Stretching zero-point energy of difluoro(ethyl)borane

Consider the 9 bonds of difluoro(ethyl)borane (SMILES CCB(F)F), with the dihedral F–B–C–C near 10°, leaving out all other motion: 1 is B–F (1.326 Å, a = 2.04 Å⁻¹); 2 is C–B (1.566 Å, a = 1.67 Å⁻¹); 3 is C–C (1.533 Å, a = 1.71 Å⁻¹); 4 is B–F (1.327 Å, a = 2.05 Å⁻¹); 5 is C–H (1.105 Å, a = 1.94 Å⁻¹); 6 is C–H (1.109 Å, a = 1.95 Å⁻¹); 7 is C–H (1.102 Å, a = 1.94 Å⁻¹); 8 is C–H (1.101 Å, a = 1.94 Å⁻¹); 9 is C–H (1.101 Å, a = 1.94 Å⁻¹). With Δrᵢ a bond's extension and aᵢ its Morse parameter, let xᵢ = aᵢΔrᵢ ∈ ℝ, pᵢ = −i∂/∂xᵢ and yᵢ = 1 − exp(−xᵢ). Wilson's kinetic matrix and B3LYP/def2-SVP force constants, rounded and without couplings under 0.4%, give symmetric matrices g and f. In cm⁻¹, H = p·gp + y·fy, with

p·gp = 10.1p₁² + 8.19p₂² + 8.22p₃² + 10.2p₄² + 68.2(p₅² + p₇² + p₈² + p₉²) + 68.9p₆² − 5.6(p₁p₂ + p₁p₄) − 3.5p₂p₃ − 5.5p₂p₄ − 2.8p₂p₅ − 2.5p₂p₆ − 3.4(p₃p₅ + p₃p₇ + p₃p₈ + p₃p₉) − 3.3p₃p₆ − 2.6p₅p₆ − 3.1p₇p₈ − 3.2(p₇p₉ + p₈p₉),
y·fy = 42000y₁² + 36600y₂² + 38800y₃² + 41500y₄² + 34400y₅² + 33400y₆² + 35200(y₇² + y₉²) + 35300y₈² + 4400y₁y₂ + 9000y₁y₄ + 2000y₂y₃ + 4600y₂y₄ + 510y₂y₅ + 850y₂y₆ + 1100(y₃y₅ + y₃y₈) + 1200(y₃y₆ + y₃y₇ + y₃y₉) + 470y₅y₆ + 380(y₇y₈ + y₈y₉) + 400y₇y₉.

Bound its lowest eigenvalue E. All claims are about this model, not about experiment.

Bounds, including any figure marked "at least", are rounded outwards (lower ones down, upper ones up); within lower bounds, ε and d·η/2 are rounded up, and the bonds' energies down. The percentages below come from the printed numbers.

Uncoupled, each bond would be a Morse oscillator with energy √(gᵢᵢfᵢᵢ) − gᵢᵢ/4, in all 648.781 + 545.450 + 562.689 + 648.065 + 1514.642 + 1499.765 + 1532.350 + 1534.549 + 1532.350 = 10018.641. Since |2gᵢⱼpᵢpⱼ| ≤ ε(gᵢᵢpᵢ² + gⱼⱼpⱼ²) for ε = |gᵢⱼ|/√(gᵢᵢgⱼⱼ), and likewise for f, paying for the cross terms leaves the shares (0.416, 0.064, 0.428, 0.423, 0.849, 0.858, 0.881, 0.881, 0.88) of the gᵢᵢ and (0.835, 0.835, 0.891, 0.832, 0.969, 0.963, 0.971, 0.973, 0.971) of the fᵢᵢ. So E ≥ 382.81 + 126.43 + 347.86 + 384.89 + 1374.79 + 1364.14 + 1418.02 + 1421.53 + 1417.23 = 8237.7, and with one quantum in bond 2 the next level is at least 8489.78.

Completing a square with any vector field F(x) gives p·gp ≥ div F − F·g⁻¹F. Take F = N(y − η) for a matrix N with diagonal d, so that div F = Σdᵢ(1 − yᵢ), and put η = f⁻¹d/2. What remains is a quadratic form, and

E ≥ tr N − d·η/2 whenever f − Nᵀg⁻¹N ⪰ 0.

For N = diag(426.7, 249.2, 347, 429.3, 1437.5, 1431.6, 1479.3, 1480.8, 1478.7) that matrix has the pivots 17800, 24200, 22000, 13300, 2920, 2090, 2430, 1840, 0.0714, and E ≥ 8760.1 − 78.77. The choice N = √(gf) makes the matrix vanish. Its trace is half the sum of the harmonic frequencies 777.6, 1122.4, 1346.3, 1389.3, 3024.6, 3043.5, 3072.1, 3125.9, 3129.0, which before their rounding is at least 10015.38. It has d = (626.24, 514.05, 554.13, 625.83, 1530.86, 1516.19, 1548.63, 1550.84, 1548.62) and η = (0.00646, 0.00566, 0.00536, 0.00653, 0.0220, 0.0224, 0.0217, 0.0216, 0.0217), whose unrounded values give d·η/2 ≤ 91.13.

From above, take the product of exp(−bᵢ(1 − mᵢ)xᵢ + bᵢyᵢ), with b = (64.49, 66.85, 68.7, 63.79, 22.46, 22.02, 22.72, 22.75, 22.72) and means ⟨y⟩ = m = (0.00671, 0.00609, 0.00549, 0.00677, 0.022, 0.0224, 0.0217, 0.0217, 0.0217). Its energy is 4964.96 (kinetic) + 4964.48 (variances) + 92.01 (m·fm). Ritz's method multiplies it by polynomials in y. Each distance below is to the best opposite bound, 9924.25 or 9924.69, relative to the anharmonic correction 91.13.

method | bound | distance | time
N diagonal | ≥ 8681.33 | 1360% | 40 ms
N on bonds that meet (39 entries) | ≥ 9912.9 | 13% | 70 ms
N full (81 entries) | ≥ 9924.25 | 0.48% | 50 ms
degree 0 (1 function) | ≤ 10021.5 | 107% | 70 ms
degree 2 (55 functions) | ≤ 9933.5 | 10% | 80 ms
degree 4 (715 functions) | ≤ 9925.6 | 1.5% | 100 ms
degree 6 (5005 functions) | ≤ 9924.69 | 0.48% | 400 ms

Temple's inequality cannot start, since 8489.78 is 1430 below the trial energy. So 9924.25 ≤ E ≤ 9924.69 for difluoro(ethyl)borane, and the uncoupled value is too high by at least 93.

Forcing some entries of N to zero, and maximizing its trace again, shows what the 5 kinds of pair with the largest |NᵢⱼNⱼᵢ| are worth; the loss is the fall in the lower bound. Couplings are relative to the geometric mean of the diagonal, and the correlation of the y's is the Ritz state's.

pairs | bonds | in g | in f | correlation | loss
(1,2) | B–F, C–B | −0.308 | 0.056 | −0.195 | 170
(2,4) | C–B, B–F | −0.301 | 0.059 | −0.194 | 170
(1,4) | B–F, B–F | −0.276 | 0.108 | −0.202 | 130
(2,3) | C–B, C–C | −0.213 | 0.027 | −0.129 | 94
(2,5) | C–B, C–H | −0.059 | 0.007 | −0.030 | 23

For other masses, recalculate the full N, and the Ritz value at degree 6 with b and m adapted to the new g. A deuteron on bond 5 makes g₅₅ = 36.75 and 9522.72 ≤ E ≤ 9523.16. A deuteron on bond 6 makes g₆₆ = 37.12 and 9526.78 ≤ E ≤ 9527.22. A deuteron on bond 7 makes g₇₇ = 36.75 and 9518.71 ≤ E ≤ 9519.15. A deuteron on bond 8 makes g₈₈ = 36.75 and 9518.14 ≤ E ≤ 9518.58. A deuteron on bond 9 makes g₉₉ = 36.75 and 9518.70 ≤ E ≤ 9519.14. In this model deuterium therefore prefers bond 8 (C–H), by at least 0.12 cm⁻¹.

Gaps and ratios use the printed bounds unless stated. Intermediate decimals and uncertified values are each rounded from full precision. The final lower bound is that of the full N, kept to eight decimals.